Band bottom of a rhombohedral array of antidots with space group R3m

A particle in the infinite continuum has H = −∇²/(4π²) + V. The cell is spanned by two unit vectors 120° apart and a perpendicular one of length 3, with extra translations (2/3, 1/3, 1/3) and (1/3, 2/3, 2/3). With centres in fractional coordinates, V = 0.8 in a ball of radius 0.11 centred at (0, 0, 0.8); V = 1.5 in a ball of radius 0.16 centred at (0, 0, 0); and V = 0 elsewhere. Bound its least energy E₀.

Bounds are rounded outwards (lower ones down, upper ones up), and each term in a sum's upper bound is rounded up. Percentage widths come from the printed numbers.

The balls fill f = 3×(4π/3)×0.11³/(3×√3/2) ≈ 0.0064378 and 3×(4π/3)×0.16³/(3×√3/2) ≈ 0.0198115 of the cell. So ⟨V⟩ ≈ 0.0348675, its variance is σ² ≈ 0.04748, and 0 ≤ E₀ ≤ 0.03487. Wave vectors are listed in the reciprocal basis, so exp(2πi G·r) is periodic for integers G = (h, j, l) with j + l − h divisible by 3, and |G|² = (4/3)[h² + hj + j² + (1/12)l²]. The ground state is periodic, and every wave but the constant has kinetic energy t = |G|² ≥ 1. Temple's bound is ⟨V⟩ − σ²/(1 − ⟨V⟩) ≥ −0.0144, no better than min V. Capping all those t at 1 lowers H to 1 + V minus the projector on the constant. So E is a lower bound if 1 + V − E is positive, with harmonic mean at least 1. At E = 0.01484 that mean is 1/(0.0064378/1.78516 + 0.0198115/2.48516 + 0.9737507/0.98516) ≈ 1.000003.

The Fourier coefficients are V(G) = Σ V f F S, where F = 3(sin x − x cos x)/x³ at x = 2π|G| × radius, and S is the mean of exp(−2πi G·r) over the centres. Let w sum |V(G)|² over a set of equivalent G, so that by Parseval the w total σ². Off the constant, H ≥ t, so by the Schur complement any E below 1 with Σ w/(t − E) ≤ ⟨V⟩ − E is a lower bound. Try E = 0.02088, with F and w calculated from unrounded values:

G | count | t | x | F | S | w | w/(t − 0.02088) ≤
(0, 0, 3) | 2 | 1 | 0.69, 1.01 | 0.953, 0.903 | −0.809 − 0.588i, 1 | 0.001061 | 0.001084
(1, 0, 1) | 6 | 13/9 | 0.83, 1.21 | 0.933, 0.861 | 0.309 + 0.951i, 1 | 0.004526 | 0.003180
(0, 1, 2) | 6 | 16/9 | 0.92, 1.34 | 0.918, 0.831 | −0.809 + 0.588i, 1 | 0.002664 | 0.001517
(1, 0, 4) | 6 | 28/9 | 1.22, 1.77 | 0.859, 0.719 | 0.309 − 0.951i, 1 | 0.003206 | 0.001038
(1, 1, 0) | 6 | 4 | 1.38, 2.01 | 0.822, 0.650 | 1, 1 | 0.003326 | 0.000836
(0, 0, 6) | 2 | 4 | 1.38, 2.01 | 0.822, 0.650 | 0.309 + 0.951i, 1 | 0.000883 | 0.000222
(0, 1, 5) | 6 | 37/9 | 1.40, 2.04 | 0.817, 0.642 | 1, 1 | 0.003250 | 0.000795
(1, 1, 3) | 12 | 5 | 1.55, 2.25 | 0.781, 0.578 | −0.809 − 0.588i, 1 | 0.002392 | 0.000481

The remaining 0.026172, or 55% of σ², has t ≥ 49/9 and adds at most 0.004826. The total, 0.013979, is under ⟨V⟩ − E ≥ 0.013987, so E₀ ≥ 0.02088, which beats 0.01484.

Now keep all waves below t = Λ, and write [g] for a function's matrix in them. Schur's bound subtracts ([V²] − [V]²)/(Λ − E) from [V]. Capping the kinetic energy at Λ replaces [V] by [1/(Λ + V − E)]⁻¹ − Λ + E, since a positive g is at least [1/g]⁻¹. Either way, E is a lower bound if t plus that matrix has no eigenvalue below E.

waves | Λ | Ritz (upper) | Schur | capped | width/(⟨V⟩ − E₀) | time
1 | 1 | 0.035 | −0.013 | 0.014 | 256% | 3 ms
15 | 28/9 | 0.0301 | 0.0202 | 0.0229 | 88% | 4 ms
53 | 52/9 | 0.0276 | 0.0248 | 0.0251 | 30% | 9 ms
139 | 12 | 0.02690 | 0.02611 | 0.02615 | 9.1% | 44 ms
405 | 208/9 | 0.02674 | 0.02642 | 0.02644 | 3.7% | 0.6 s
1009 | 385/9 | 0.02667 | 0.02655 | 0.02655 | 1.5% | 11 s

So 0.02655 ≤ E₀ ≤ 0.02667. The table's percentages take ⟨V⟩ − E₀ as 0.0081975. From 139 waves on, the width falls about as Λ^−1.4. The Ritz state has kinetic energy 0.0061, and 0.56% and 1.1% of its weight in the two sets of balls, which fill 0.64% and 2.0%.

Second-order perturbation theory has Σw/t ≈ 0.001061 + 0.003133 + 0.001499 + 0.001031 + 0.000832 + 0.000221 + 0.000791 + 0.000478, plus at most 0.004808. Its energy, in [0.02101, 0.02583], is provably too low.

At other strengths:

V scaled by | ⟨V⟩ | capped, one wave | E₀ from 405 waves
−1 | −0.03487 | −0.55429 | [−0.05237, −0.05151]
0.25 | 0.00872 | 0.00650 | [0.008062, 0.008088]
1 | 0.03487 | 0.01484 | [0.02644, 0.02674]
4 | 0.13947 | 0.02196 | [0.0631, 0.0655]